The vertical singlet–triplet gap of diketopyrrolopyrrole, by partitioning

Diketopyrrolopyrrole, C₆H₄N₂O₂, has the SMILES O=C1NC=C2C(=O)NC=C12, whose order numbers its heavy atoms. It is held planar, with these (y, z) in Å and their images under (y, z) → (−y, −z): O1 (0.76, 2.88), C2 (0.17, 1.82), N3 (−1.26, 1.70), C4 (−1.69, 0.39), C5 (−0.59, −0.42). Hydrogens lie on the outer bisectors, with N–H = 1.01 Å and C–H = 1.09 Å. Ĥ is the Coulomb Hamiltonian of 8 of its 12 valence π electrons (62 electrons in all are frozen) in 8 orbitals: π₃² π₄² π₅² π₆² of Hartree–Fock (RHF) in 6-31G, and the 4 virtual π combinations closest to the STO-3G space. Its rounded integrals define a finite-basis problem, not the continuum one. Energies are in mEh, with totals counted from E(RHF) = −487.926 Eh. The Fock levels are π₃ −499, π₄ −488 (28% each on O1 and O7), π₅ −396 (25% each on C10 and C5), π₆ −301 (17% each on C10 and C5), π₇ 98 (25% each on C4 and C9), π₈ 215 (17% each on C2 and C6), π₉ 333 (20% each on C2 and C6) and π₁₀ 386 (26% each on C10 and C5). Percentages are uncertified weights of orbitals on atoms and, below, of vectors in excitations i → a of the RHF determinant (only the largest are listed). The active orbitals are then relaxed to minimize the mean energy of the two states below (CASSCF), and keep their names.

Bound G = E(triplet) − E(singlet) between the lowest states of each spin in these orbitals (labels in C₂h), from growing sets of perturbatively selected configurations. Bounds are rounded outwards. Widths are taken from the printed bounds; other table entries, intermediate steps and diagnostics use unrounded values.

As an exception, the bounds on G come from the printed bounds on the two energies. The Ritz bound U is rounded up.

Each set starts from the heaviest configuration in its spin's lowest state, as found by an untimed diagonalization. The kept configurations give a Ritz bound U, with residual r. Replacing Ĥ's block among the others by anything smaller gives a lower bound, as a small Schur complement. Two choices are a flat floor q, and a scaled diagonal U + κ(D − U), with D each configuration's mean energy. The best q and κ are found from that whole block, and proved by Cholesky factorizations. For small r, the scaled bound is usually about U − e₂/κ, where e₂ = Σr²/(D − U) is the second-order correction.

The singlet (900 ¹Ag states) starts from RHF's occupations. Its largest second-order terms are 9.95 (π₆² → π₇²), 4.53 (π₄ π₆ → π₇ π₈) and 4.07 (π₃ π₄ → π₈ π₉). With a residual norm of 235.89 and q = 119, the flat bound is 60.37 − √(58.63² + 235.89²) ≈ −182.7.
kept | ms | U | ‖r‖ | q | flat bound | e₂ | κ | scaled bound | state that limits κ
1 | 440 | 1.8 | 236 | 119 | −182.7 | 66.9 | 0.28 | −141.4 | 31% π₅ → π₇
6 | 210 | −17.7 | 220 | 125 | −181.9 | 49.2 | 0.34 | −128.9 | 63% π₅ → π₇
21 | 260 | −41.1 | 177 | 150 | −162.0 | 29.6 | 0.40 | −110.0 | 18% π₃ π₆ → π₇²
67 | 190 | −67.2 | 88.7 | 173 | −109.8 | 5.36 | 0.52 | −78.9 | 4.6% π₃² π₆ → π₇² π₈
175 | 240 | −71.1 | 63.6 | 477 | −80.3 | 2.33 | 0.58 | −75.8 | 5.9% π₃² π₆ → π₇² π₈
406 | 450 | −73.27 | 32.9 | 508 | −75.45 | 0.562 | 0.67 | −74.18 | 2.6% π₃² π₅ π₆² → π₇² π₈ π₉ π₁₀
With 175 kept, the scaled bound is 1.9 under the uncertified −73.902, and the flat one 6.4. Plain U − e₂ is no bound: with 1 kept it gives −65.1, above that −73.902.

The triplet (1184 ³Bu states) starts from π₆ → π₇. Its largest second-order terms are 8.47 (π₄ → π₈), 6.16 (π₃ π₆ → π₇ π₈) and 5.52 (π₄ π₆ → π₇ π₉). With a residual norm of 233.40 and q = 167, the flat bound is 132.23 − √(34.77² + 233.40²) ≈ −103.8.
kept | ms | U | ‖r‖ | q | flat bound | e₂ | κ | scaled bound | state that limits κ
1 | 1100 | 97.5 | 233 | 167 | −103.8 | 83.2 | 0.19 | −75.8 | 36% π₃ → π₇
7 | 440 | 76.6 | 220 | 200 | −91.9 | 61.3 | 0.29 | −54.1 | 20% π₆² → π₇ π₈
23 | 420 | 55.4 | 194 | 249 | −76.7 | 38.9 | 0.36 | −35.7 | 29% π₆² → π₇ π₈
83 | 490 | 26.1 | 119 | 306 | −27.0 | 12.0 | 0.49 | 0.1 | 12% π₄ π₆ → π₈²
222 | 600 | 16.2 | 72.9 | 542 | 4.1 | 3.53 | 0.56 | 9.0 | 4.7% π₄² π₅ π₆ → π₇² π₈²
541 | 1500 | 13.0 | 38.0 | 831 | 11.0 | 0.799 | 0.65 | 11.6 | 5.1% π₃² π₆² → π₇² π₉ π₁₀
With 222 kept, the scaled bound is 3.0 under the uncertified 12.050, and the flat one 8.0. Plain U − e₂ is no bound: with 1 kept it gives 14.3, above that 12.050. Ignoring the signs outside the kept 222, as Gershgorin's discs do, would cut κ from 0.56 to −0.67.

Factorizations show that no other symmetry of either spin in this space falls below its bound. Row by row, with the better lower bound, G lies in [−77.6, 238.9], [−36.4, 205.5], [5.4, 165.4], [67.3, 105.0], [80.1, 92.0] and [84.87, 87.18]. The last is [2.309, 2.373] eV, with a width of 2.7% of the uncertified |G| = 85.95 mEh. In this space the singlet is lower, as row 3 is the first to show.